Delsarte–Yudin and Cohn–Woo three-point bounds for 77 particles on the sphere S⁸ with the long-range repulsion −r

N = 77 classical particles lie on the unit sphere in ℝ⁹, and r is the chord between two. The energy E sums −r over all 2926 pairs, and E₀ is its minimum.

Bounds are rounded outwards (lower ones down, upper ones up). The percentages that pairs and triples leave or close come from the printed bounds, and shares of the slack are rounded so that they add up.

With t = x·y = 1 − r²/2, a pair has f(t) = −(2 − 2t)^(1/2). The zonal polynomials of S⁸ are P₁ = t, P₂ = (9t² − 1)/8, P₃ = (11t³ − 3t)/8, P₄ = (143t⁴ − 66t² + 3)/80, P₅ = (39t⁵ − 26t³ + 3t)/16, … By the addition theorem, each structure factor S_k = 1 + (2/77) Σ_pairs P_k(t) is a sum of squares. For h = Σ c_k P_k,
E = 2964.5 c₀ − 38.5 h(1) + Σ_pairs (f − h) + 38.5 Σ_(k≥1) c_k S_k,
so E₀ ≥ 2964.5 c₀ − 38.5 h(1) if h ≤ f and c₁, c₂, … ≥ 0.

Where should h touch f? The uniform moments are ⟨t^j⟩ = 0, 1/9, 0, 1/33, 0, … If S₁ to S_m vanished, a particle's 76 partners would have Σ t^j = 77⟨t^j⟩ − 1 = −1, 68/9, −1, 4/3, −1, … up to j = m. Rule m, the Gauss or Radau quadrature for these sums, puts w partners at each root t of a polynomial. As f's derivatives are nonnegative, its Hermite interpolant there is an h ≤ f. Each has c_k ≥ 0, and proves E₀ ≥ 38.5 Σ w f. The last column is the rule's own 1 + Σ w P_(m+1)(t), which no real configuration can make negative. All entries are calculated from the unrounded t and w.
m | polynomial | t (w) | f(t) | lower bound | S_(m+1)
1 | 76t + 1 | −0.013 (76) | −1.423 | −4165.2 | −8.5
2 | (t + 1)(675t − 59) | −1 (7.03), 0.087 (68.97) | −2.000, −1.351 | −4128.7 | −8.2
3 | 603t² + 72t − 59 | −0.378 (32.45), 0.259 (43.55) | −1.660, −1.218 | −4115.565 | −0.85
4 | (t + 1)(649t² + 26t − 59) | −1 (0.7), −0.322 (35.66), 0.282 (39.65) | −2.000, −1.626, −1.198 | −4114.972 | 0.61
At m = 5, 253t³ + 396t² + 3t − 36 has a root outside (−1, 1). Rule 4 has S₆ = 3.0, S₇ = 0.098, S₈ = 1.0, S₉ = 0.40, S₁₀ = 1.9, and nothing negative up to k = 18, so by duality those degrees add nothing.

For an explicit h of degree 4, round the nodes to −1, −0.3, −0.3, 0.3, 0.3 (doubled where h is tangent). Calculated unrounded and shown to 6 decimals, f's divided differences are
order 0: −2, −1.612452, −1.612452, −1.183216, −1.183216
order 1: 0.553641, 0.620174, 0.715393, 0.845154
order 2: 0.095047, 0.158698, 0.216269
order 3: 0.048962, 0.095952
order 4: 0.036146
h = −2 + 0.553641(t + 1) + 0.095047(t + 1)(t + 0.3) + 0.048962(t + 1)(t + 0.3)² + 0.036146(t + 1)(t + 0.3)²(t − 0.3)
= −1.414415 + 0.706757t + 0.180978t² + 0.095952t³ + 0.036146t⁴
= −1.393211 + 0.732926 P₁ + 0.175698 P₂ + 0.069783 P₃ + 0.020221 P₄.
Here f − h = (t + 1)(t + 0.3)²(t − 0.3)² f⁽⁵⁾(ξ)/120 ≥ 0, h(1) = −0.394583 and E₀ ≥ −4114.99.

Could real particles follow rule 4? Call its shells A, B, C. The polynomials ℓ_a = Σ ℓ_ak P_k that are 1 on shell a and 0 on the others are 0.0232 + 0.0461 P₁ + 1.0229 P₂, 0.4175 − 1.7525 P₁ − 2.17 P₂, 0.5592 + 1.7064 P₁ + 1.1472 P₂. Sums of their products would be uniform averages, so a pair in shell c, at t, would carry 77 Σ ℓ_ak ℓ_bk P_k(t)/n_k − ℓ_a(1)δ_bc − ℓ_b(1)δ_ac triangles with the other sides a and b, where n_k = 1, 9, 44 counts harmonics. The table uses the unrounded t and ℓ, and takes each triangle on one of its sides.
ab on c | Gram determinant | count
AA on A | −4 | −0.33
AB on A | −1.748 | 1.059
AC on A | −0.515 | −1.031
BB on A | −0.415 | −4.611
BC on A | −0.002 | 39.207
CC on A | −0.318 | 1.471
BB on B | 0.622 | 11.9
BC on B | 0.771 | 22.845
CC on B | 0.686 | 16.034
CC on C | 0.806 | 24.201
The count is negative for AA on A, AC on A and BB on A. The count is positive, although a negative determinant forbids the triangle, for AB on A, BC on A and CC on A.

For three distinct particles x, y, z let u = x·y, v = x·z, p = y·z − uv and q = (1 − u²)(1 − v²). The zonal polynomials of the azimuths about x become Q₀ = 1, Q₁ = p, Q₂ = (8p² − q)/7, Q₃ = (10p³ − 3pq)/7, Q₄ = (40p⁴ − 20p²q + q²)/21, Q₅ = (56p⁵ − 40p³q + 5pq²)/21, … Averaged over triples, M_k[i, j] = 75⟨u^i v^j Q_k⟩ + ⟨u^(i+j) (1 − u²)^k⟩ is positive semidefinite, by the same addition theorem, and the Gram determinant requires q ≥ p². A semidefinite program adds this up to total degree D, and interval arithmetic verifies its bound.
D | moments | nearest shells t (w) with w > 0.06, uncertified | lower bound | seconds
8 | 40 | −1 (0.4), −0.93 (0.4), −0.32 (35.6), 0.28 (39.5) | −4114.943 | 0.4
10 | 66 | −1 (0.4), −0.84 (0.6), −0.32 (33.3), −0.17 (2.7), 0.28 (38.9) | −4114.914 | 0.4
12 | 101 | …, −0.78 (0.2), −0.56 (2.4), −0.3 (33.7), 0.12 (1.8), 0.29 (37.3) | −4114.897 | 2.2
14 | 146 | …, −0.57 (2.1), −0.31 (32.4), −0.16 (1.8), 0.16 (3.7), 0.29 (35.4) | −4114.885 | 2.4
16 | 203 | …, −0.43 (1.8), −0.3 (32.4), 0.15 (2.6), 0.26 (7), 0.3 (29.6) | −4114.884 | 7.4

The best of 553 numerical descents has, numerically, 63 kinds of site, with t from −0.997 to 0.473. Its verified energy gives −4114.884 ≤ E₀ ≤ −4114.680. Random positions average −4074.12, so the correlation energy (the amount that the upper bound saves) is 40.56. Pairs alone leave 0.72% of the correlation energy. Triples close 9.9% of that at D = 8, 19.9% at D = 10, 25.7% at D = 12, 29.8% at D = 14 and 30.1% at D = 16, leaving 0.50%.

At D = 10 the gain over pairs (uncertified) falls to 90% without M₀, 14% without M₁, 31% without M₂ and 26% without M₃. It stays above 95% without any one of q ≥ p², M₄ and M₅. At D = 16, S₁ to S₆ are 0, 0, 0, 0.044, 0.72, 2.7 in the relaxed optimum (where 0 means under 10⁻⁴) and 1.0×10⁻⁹, 0.00033, 0.0019, 0.083, 1.1, 2.0 in the trial. On the trial, the certificate's slack comes from M₃ (36%), penalized triangles (35%), M₄ (13%), M₂ (13%) and smaller terms (3%).